Moment hierarchy for a compass–Γ-type model on the bond-decorated face-centred cubic lattice, K = (−1, −1), Γ = 1

Spins 1/2 with Pauli matrices σ = (X, Y, Z) sit on the infinite face-centred cubic lattice with an extra site on every bond. Its 3D cell has seven sites (A, B1 to B3, C1 to C3), and B3(−1,0,−1) is B3 shifted by (−1,0,−1) cells. Each cell's twelve bonds form two symmetry classes:
class 1, K₁ = −1: x-bonds A–B1, A–B2, A–B3(−1,0,−1); y-bonds A–B1(−1,1,0), A–B2(0,−1,−1), A–B3 (making sheets)
class 2, K₂ = −1: x-bonds A–C1(0,0,1), A–C2(−1,0,0), A–C3; y-bonds A–C1, A–C2, A–C3(0,1,0) (making a connected net)
H = Σ K σᵞᵢσᵞⱼ + Γ Σ (σᵅᵢσᵝⱼ + σᵝᵢσᵅⱼ) counts each bond once, with Γ = 1. Here γ is the bond's own axis, and α and β are the other two. Bound the ground-state energy per site, e.

Bounds and proved ranges are rounded outwards (lower ends down, upper ends up). Gaps and percentages come from the printed numbers.

Let k₁, k₂ be the means of ⟨σᵞσᵞ⟩ over each class and g₁, g₂ those of ⟨σᵅσᵝ + σᵝσᵅ⟩ over each class. Then e = −(6/7)k₁ − (6/7)k₂ + (6/7)g₁ + (6/7)g₂. A symmetry that permutes the bonds' axes permutes X, Y and Z with them, by a rotation that includes time reversal if the permutation is odd. One bond is diagonal in Bell states, with levels 1, 1, −3, 1. Term by term, e ≥ −(12/7) × 3 > −5.1429.

Any state bounds e from above. These repeat a unit along the given cell vectors, perhaps with commuting or disjoint gates on top, so that interval arithmetic can evaluate them on the infinite lattice.
optimized unit | repeated by | e ≤
seven unentangled spins | (1,0,0) (0,1,0) (0,0,1) | −1.7142
seven spins with 12 commuting gates exp(−iθSᶻSᶻ), one a bond, in local axes | (1,0,0) (0,1,0) (0,0,1) | −1.9149
one 14-site cluster | (1,0,0) (1,−1,1) (0,1,1) | −1.8633
one 14-site cluster joined by two 4-site gates | (1,0,0) (1,−1,1) (0,1,1) | −1.9279

The matrix ⟨P†Q⟩ over any list of operators is positive semidefinite in every state. A ground state averaged over symmetries keeps its energy, so entries can be equated under translations and 6 point operations, and many vanish or coincide by spin symmetries and time reversal. Optimizing over the remaining entries, or moments, is a semidefinite program, whose dual certificate is verified in interval arithmetic. Lists are centred on A, B1 and C1, with 1 included, and reach is the sum of an operator's sites' distances from the centre, in bonds. For example, with A, B1, B3, C3 as sites 0 to 3, the matrix's real part includes
P \ Q | X₀ | X₁ | X₃ | iZ₀Z₁ | iZ₀Z₃
X₀ | 1 | k₁ | k₂ | ⟨Y₀Z₁⟩ | ⟨Y₀Z₃⟩
X₁ | k₁ | 1 | ⟨X₁X₃⟩ | ⟨Z₀Y₁⟩ | 0
X₃ | k₂ | ⟨X₁X₃⟩ | 1 | 0 | ⟨Z₀Y₃⟩
iZ₀Z₁ | ⟨Y₀Z₁⟩ | ⟨Z₀Y₁⟩ | 0 | 1 | ⟨Z₁Z₃⟩
iZ₀Z₃ | ⟨Y₀Z₃⟩ | 0 | ⟨Z₀Y₃⟩ | ⟨Z₁Z₃⟩ | 1

rung | operators added (how many at each centre) | moments | e ≥ | relative gap to −1.9279 | uncertified k₁, k₂, g₁, g₂ | seconds
1 | X, Y, Z to reach 1 (39+9+9); H's own bond strings to reach 1 (36+6+6) | 132 | −2.3952 | 24% | 0.47, 0.47, −0.93, −0.93 | <0.1
2 | X, Y, Z to reach 2 (75+75+75) | 1065 | −2.3952 | 24% | 0.47, 0.47, −0.93, −0.93 | 0.3
3 | other Pauli strings on bonds to reach 1 (72+12+12) | 1065 | −2.2058 | 14% | 0.44, 0.42, −0.87, −0.84 | 0.6

Starting from rung 3's −2.2058, each group of operators is either dropped or extended by one shell:
operators | e ≥ if dropped | next reach (how many) | moments | e ≥ if extended
X, Y, Z | −2.3952 | not run | – | –
H's own bond strings | −2.2080 | not run | – | –
other Pauli strings on bonds | −2.3952 | not run | – | –

Rung 3 raises the −5.1429 found by hand to −2.2058, with a separate certificate that isn't printed. So −2.2058 ≤ e ≤ −1.9279, which is 0.2137 to 0.4916 below the unentangled state's −1.7142. Minimizing and maximizing a mean under rung 3 and e ≤ −1.9279 bounds it too.
symmetry-averaged mean | rung 3, uncertified | best trial state | proved range
k₁ | 0.438 | 0.379 | 0.052 to 0.585
k₂ | 0.420 | 0.371 | 0.032 to 0.580
g₁ | −0.875 | −0.758 | not run
g₂ | −0.841 | −0.742 | −0.998 to −0.340

At other values of Γ, rung 3 and a state with commuting gates, its repeating unit and angles chosen afresh for each row, give these bounds, beside the rung's uncertified means:
Γ | e ≥ | e ≤ | relative gap | k₁ | k₂ | g₁ | g₂
0.25 | −1.1906 | −1.0112 | 18% | 0.55 | 0.54 | −0.63 | −0.57
0.5 | −1.4927 | −1.2901 | 16% | 0.49 | 0.48 | −0.80 | −0.75
0.75 | −1.8418 | −1.5981 | 15% | 0.45 | 0.44 | −0.86 | −0.82
1.25 | −2.5759 | −2.2356 | 15% | 0.43 | 0.41 | −0.88 | −0.85
1.5 | −2.9500 | −2.5584 | 15% | 0.42 | 0.39 | −0.89 | −0.86
2 | −3.7074 | −3.2077 | 16% | 0.40 | 0.37 | −0.90 | −0.88